Eight electrons in a two-dimensional parabolic dot

N = 8 electrons have H = Σ½(pᵢ² + rᵢ²) + ΣV(rᵢⱼ) on ℝ², in oscillator units, with V = 0.25/r for each of 28 pair distances r. The ratio of the oscillator length to the effective Bohr radius is thus 0.25. E is the ground-state energy.

Bounds are rounded outwards (lower ones down, upper ones up), and the constants in the Onsager bound in the safe direction. Gaps come from the printed numbers.

Filling shells gives 2 × 1 + 4 × 2 + 2 × 3 = 16 for V = 0, of which 15 is internal. Keeping fractions x of the internal kinetic energy and y of the trap leaves 15√(xy).

Tangent: convexity in r² gives 1/r ≥ 3/(2 × 2.2) − r²/(2 × 2.2³). Over 28 pairs that uses 8 × 0.25/2.2³ = 0.18783 of the trap, so E ≥ 1 + 15√0.81217 + 10.5/2.2, at least 19.29.

Pairs: give them 0.05 of the kinetic energy and 0.25 of the trap, as 0.1p²/8 + 0.25r²/16 + 0.25/r each. Its levels are certified to be at least 0.2115 if even and 0.2148 if odd, and the Young diagram [2⁴] allows the most even pairs, (28 − 8)/2 = 10. So E ≥ 1 + 15√(0.95 × 0.75) + 10 × 0.2115 + 18 × 0.2148 ≥ 19.64. Giving them everything, as Hall and Post do, yields 17.68.

Onsager: centre a countercharge 8 on the centre of mass, ρ = 0, with surface density ∝ √(3² − ρ²). In the plane its potential is at least 6π(1 − ρ²/18)/3, and its self-energy is 19.2π/3. Spreading each electron on a sphere of radius 3/√24 costs at most √24/3. As field energy is positive, ΣV + 0.17454 × ½Σρᵢ² ≥ 0.25 × (30.159 − 13.064) up to rounding, so E ≥ 1 + 15√0.82546 + 4.273, at least 18.90.

From above, average the C(6, 2) determinants of least quanta at internal frequency Ω. By relative quanta q, with 1/r in units of √(πΩ/2):
q | pairs | ⟨1/r⟩ | product
0 | 49/8 | 1 | 6.125
1 | 153/10 | 1/2 | 7.650
2 | 63/20 | 1/2 | 1.575
3 | 33/10 | 3/8 | 1.238
4 | 1/8 | 3/8 | 0.047
The sum is 16.635, so the energy is 1 + 7.5(Ω + 1/Ω) + 5.212√Ω, and Ω = 0.85 gives E ≤ 21.01.

Relative to the shift 21.01 − 16, the gaps are 34% for the tangent, 27% for pairs and 42% for Onsager, so 19.64 ≤ E ≤ 21.01.

For other N:
N | free | tangent point | tangent bound | radius | Onsager | Ω | upper
4 | 6 | 1.9 | 6.80 | 2.9 | 6.50 | 0.89 | 7.26
7 | 13 | 2.1 | 15.55 | 2.95 | 15.14 | 0.86 | 16.90
9 | 19 | 2.25 | 23.12 | 3.05 | 22.78 | 0.85 | 25.26
16 | 44 | 2.55 | 56.10 | 3.35 | 56.95 | 0.82 | 62.38